A one-dimensional cluster ABCD with contact forces

The real line holds one particle A of mass 1, one particle B of mass 9, one particle C of mass 1 and one particle D of mass 3. H = Σpᵢ²/2mᵢ + Σgᵢⱼδ(xᵢ − xⱼ) over six pairs (ħ = 1), where g(AB) = −2, g(AC) = −1, g(AD) = −3, g(BC) = −1, g(BD) = −2 and g(CD) = −1. Is ABCD stable, and where is the bottom E of its spectrum?

Decimal bounds, including those on the margin of stability, are rounded outwards (lower ones down, upper ones up). Percentages come from the printed bounds.

A pair of reduced mass μ has the cusp exp(−κ|x|), with κ = −μg: κ(AB) = 2 × 9/10 = 9/5, κ(AC) = 1 × 1/2 = 1/2, κ(AD) = 3 × 3/4 = 9/4, κ(BC) = 1 × 9/10 = 9/10, κ(BD) = 2 × 9/4 = 9/2 and κ(CD) = 1 × 3/4 = 3/4. So AB is bound at −½ × 9/5 × 2 = −9/5, AC is bound at −½ × 1/2 × 1 = −1/4, AD is bound at −½ × 9/4 × 3 = −27/8, BC is bound at −½ × 9/10 × 1 = −9/20, BD is bound at −½ × 9/2 × 2 = −9/2 and CD is bound at −½ × 3/4 × 1 = −3/8.

Hall–Post: the internal kinetic energy is the sum of the pairs' relative ones with weights (mᵢ + mⱼ)/14, and each weight divides that pair's energy. That gives E ≥ −(9/5)/(5/7) − (1/4)/(1/7) − (27/8)/(2/7) − (9/20)/(5/7) − (9/2)/(6/7) − (3/8)/(2/7) = −931/40 = −23.2750.

Barta: E is at least the least Hψ/ψ of any positive ψ. The product ψ of the six cusps cancels every δ, and decays in each gap at the rate a = Σκ of the pairs spanning it. With vᵢ = −∂ᵢ ln ψ/mᵢ, the twelve orderings up to reflection have
ordering | a | v | Hψ/ψ = −Σ½mv² | probability, rounded to sum to 1
ABCD | 91/20, 163/20, 15/2 | −91/20, −2/5, 13/20, 5/2 | −8263/400 | 0.0412
ABDC | 91/20, 163/20, 43/20 | −91/20, −2/5, 2, 43/20 | −7753/400 | 0.1437
ACBD | 91/20, 57/10, 15/2 | −91/20, −23/20, −1/5, 5/2 | −8227/400 | 0.0589
ACDB | 91/20, 57/10, 36/5 | −91/20, −23/20, −1/2, 4/5 | −5707/400 | 0.0614
ADBC | 91/20, 151/20, 43/20 | −91/20, −1, 3/5, 43/20 | −6313/400 | 0.1551
ADCB | 91/20, 151/20, 36/5 | −91/20, −1, 7/20, 4/5 | −5917/400 | 0.0463
BACD | 36/5, 163/20, 15/2 | −4/5, −19/20, 13/20, 5/2 | −5167/400 | 0.0260
BADC | 36/5, 163/20, 43/20 | −4/5, −19/20, 2, 43/20 | −4657/400 | 0.0908
BCAD | 36/5, 151/20, 15/2 | −4/5, −7/20, 1/20, 5/2 | −4927/400 | 0.0281
BDAC | 36/5, 57/10, 43/20 | −4/5, 1/2, 71/20, 43/20 | −4747/400 | 0.1298
CABD | 43/20, 57/10, 15/2 | −43/20, −71/20, −1/5, 5/2 | −7267/400 | 0.1246
CBAD | 43/20, 151/20, 15/2 | −43/20, −3/5, 1/20, 5/2 | −5323/400 | 0.0941
The least value, in ABCD, proves E ≥ −8263/400 = −20.6575. The probabilities go as 1/Πa, and averaging with their unrounded values gives E ≤ −15.6518.

The v need not be a gradient. Squaring ∂ᵢ + mᵢvᵢ proves E ≥ −max Σ½mv² whenever the separation speeds of two neighbours, before and after their exchange, add up to at least −2g: 4 for AB, 2 for AC, 6 for AD, 2 for BC, 4 for BD and 2 for CD. The optimum rounds to this, with v reversed and negated in mirror images.
ordering | v | Σ½mv²
ABCD | −3.77, −0.41, 0.63, 2.28 | 15.85895
ABDC | −3.9, −0.42, 1.84, 2.19 | 15.87525
ACBD | −4.06, −1.11, −0.15, 2.15 | 15.89285
ACDB | −4.56, −1.32, −0.79, 0.91 | 15.9306
ADBC | −4.49, −1.1, 0.64, 2.09 | 15.9223
ADCB | −4.57, −1.16, 0.31, 0.86 | 15.8371
BACD | −0.98, −0.34, 0.98, 2.71 | 15.87595
BADC | −1, −0.48, 2.3, 2.57 | 15.85265
BCAD | −0.92, −0.44, 0.24, 2.83 | 15.94775
BDAC | −0.95, 0.68, 3.9, 2.66 | 15.89765
CABD | −2.35, −3.3, −0.12, 2.25 | 15.8648
CBAD | −2.2, −0.68, 0.14, 2.75 | 15.85435
In ABDC, for instance, AB has 3.48 + 0.52 = 4 with BADC, BD has 2.26 + 1.74 = 4 with ADBC and DC has 0.35 + 1.65 = 2 with ABCD. Hence E ≥ −15.94775.

For an upper bound, let the rate in a gap depend freely on the two groups that it separates: a = 4.3 for A–BCD, 7.8 for B–ACD, 2.3 for C–ABD, 7.4 for D–ABC, 8.2 for AB–CD, 5.8 for AC–BD and 7.8 for AD–BC.
ordering | probability, rounded to sum to 1 | v | Σ½mv² | contacts Σga
ABCD | 0.0468 | −4.3, −13/30, 0.8, 37/15 | 19.54 | −8.6 − 8.2 − 7.4 = −24.2
ABDC | 0.1505 | −4.3, −13/30, 59/30, 2.3 | 18.54 | −8.6 − 16.4 − 2.3 = −27.3
ACBD | 0.0661 | −4.3, −1.5, −8/45, 37/15 | 19.64 | −4.3 − 5.8 − 14.8 = −24.9
ACDB | 0.0628 | −4.3, −1.5, −2/3, 13/15 | 14.42 | −4.3 − 5.8 − 15.6 = −25.7
ADBC | 0.1582 | −4.3, −7/6, 11/18, 2.3 | 15.61 | −12.9 − 15.6 − 2.3 = −30.8
ADCB | 0.0467 | −4.3, −7/6, 0, 13/15 | 14.67 | −12.9 − 7.8 − 7.8 = −28.5
BACD | 0.0258 | −13/15, −0.4, 0.8, 37/15 | 12.91 | −15.6 − 8.2 − 7.4 = −31.2
BADC | 0.0830 | −13/15, −0.4, 59/30, 2.3 | 11.91 | −15.6 − 24.6 − 2.3 = −42.5
BCAD | 0.0271 | −13/15, 0, 0.4, 37/15 | 12.59 | −7.8 − 7.8 − 22.2 = −37.8
BDAC | 0.1173 | −13/15, 2/3, 3.5, 2.3 | 12.82 | −15.6 − 17.4 − 2.3 = −35.3
CABD | 0.1237 | −2.3, −3.5, −8/45, 37/15 | 18.04 | −2.3 − 11.6 − 14.8 = −28.7
CBAD | 0.0920 | −2.3, −11/18, 0.4, 37/15 | 13.53 | −2.3 − 15.6 − 22.2 = −40.1
The unrounded entries give E ≤ −15.7364, and sums of 3, 8 and 24 such functions give −15.7560, −15.7824 and −15.7973 (1.1 s).

Against E ≤ −15.7973, relative gaps are 47% for Hall–Post, 31% for Barta and 0.55% for the unrounded v, whose bound is −15.8842 (30 ms). Uncertified, the optimum's multipliers (and the trial state) give probability 0.163 (0.160) to ADBC, 0.164 (0.156) to ABDC and 0.131 (0.128) to CABD, the trial state's three likeliest orderings, while ⟨δ⟩ is 3.16 (3.13) for AB, 1.58 (1.53) for AC, 3.21 (3.16) for AD, 1.85 (1.88) for BC, 5.29 (5.31) for BD and 1.79 (1.78) for CD.

The same bound on the fragments gives thresholds of at least −12.9199 for C + ABD, at least −6.0558 for A + BCD, −19/4 for AC + BD, at least −4.5910 for B + ACD, −153/40 for AD + BC, at least −3.0715 for D + ABC and −87/40 for AB + CD. So ABCD is stable, by at least 2.8774, or about 18% of |E|.